A one-dimensional cluster A₃B with contact forces

The real line holds three bosons A of mass 4 and one particle B of mass 9. H = Σpᵢ²/2mᵢ + Σgᵢⱼδ(xᵢ − xⱼ) over six pairs (ħ = 1), where g(AA) = −2 and g(AB) = −1. Is A₃B stable, and where is the bottom E of its spectrum?

Decimal bounds, including those on the margin of stability, are rounded outwards (lower ones down, upper ones up). Percentages come from the printed bounds.

A pair of reduced mass μ has the cusp exp(−κ|x|), with κ = −μg: κ(AA) = 2 × 2 = 4 and κ(AB) = 1 × 36/13 = 36/13. So A₂ is bound at −½ × 4 × 2 = −4 and AB is bound at −½ × 36/13 × 1 = −18/13.

Hall–Post: the internal kinetic energy is the sum of the pairs' relative ones with weights (mᵢ + mⱼ)/21, and each weight divides that pair's energy. That gives E ≥ −3 × 4/(8/21) − 3 × (18/13)/(13/21) = −12915/338 ≥ −38.2101.

Barta: E is at least the least Hψ/ψ of any positive ψ. The product ψ of the six cusps cancels every δ, and decays in each gap at the rate a = Σκ of the pairs spanning it. With vᵢ = −∂ᵢ ln ψ/mᵢ, the two orderings up to reflection have
ordering | a | v | Hψ/ψ = −Σ½mv² | probability
AAAB | 140/13, 176/13, 108/13 | −35/13, −9/13, 17/13, 12/13 | −2450/169 − 162/169 − 578/169 − 648/169 = −3838/169 | 35/62
AABA | 140/13, 176/13, 140/13 | −35/13, −9/13, 4/13, 35/13 | −2450/169 − 162/169 − 72/169 − 2450/169 = −5134/169 | 27/62
The least value, in AABA, proves E ≥ −5134/169 ≥ −30.3787. The probabilities go as 1/Πa, and averaging gives E ≤ −10498/403 ≤ −26.0496.

The v need not be a gradient. Squaring ∂ᵢ + mᵢvᵢ proves E ≥ −max Σ½mv² whenever the separation speeds of two neighbours, before and after their exchange, add up to at least −2g: 4 for AA and 2 for AB. The optimum rounds to this, with v reversed and negated in mirror images.
ordering | v | Σ½mv²
AAAB | −2.86, −0.86, 1.14, 1.15 | 26.38885
AABA | −2.62, −0.62, 0.38, 2.37 | 26.3812
In AABA, for instance, AA has 2 × 2 = 4, AB has 1 + 1 = 2 with ABAA and BA has 1.99 + 0.01 = 2 with AAAB. Hence E ≥ −26.38885.

For an upper bound, let the rate in a gap depend freely on the two groups that it separates: a = 10.6 for A–A₂B, 9.6 for B–A₃ and 13.8 for A₂–AB.
ordering | probability | v | Σ½mv² | contacts Σga
AAAB | 0.5248 | −2.65, −0.8, 1.05, 16/15 | 22.65 | −21.2 − 27.6 − 9.6 = −58.4
AABA | 0.4752 | −2.65, −0.8, 16/45, 2.65 | 29.94 | −21.2 − 13.8 − 10.6 = −45.6
The unrounded entries give E ≤ −26.2028, and sums of 3, 8 and 24 such functions, with identical particles told apart and then symmetrized, give −26.2461, −26.2794 and −26.2898 (1.4 s).

Against E ≤ −26.2898, relative gaps are 45% for Hall–Post, 16% for Barta and 0.36% for the unrounded v, whose bound is −26.3849 (10 ms). Uncertified, the optimum's multipliers (and the trial state) give probability 0.479 (0.504) to AAAB and 0.521 (0.496) to AABA, while ⟨δ⟩ is 6.02 (5.99) for AA and 5.55 (5.54) for AB.

The same bound on the fragments gives thresholds of −16 for B + A₃, at least −8.8467 for A + A₂B and −70/13 for A₂ + AB. So A₃B is stable, by at least 10.2898 and at most 10.3849, against B + A₃.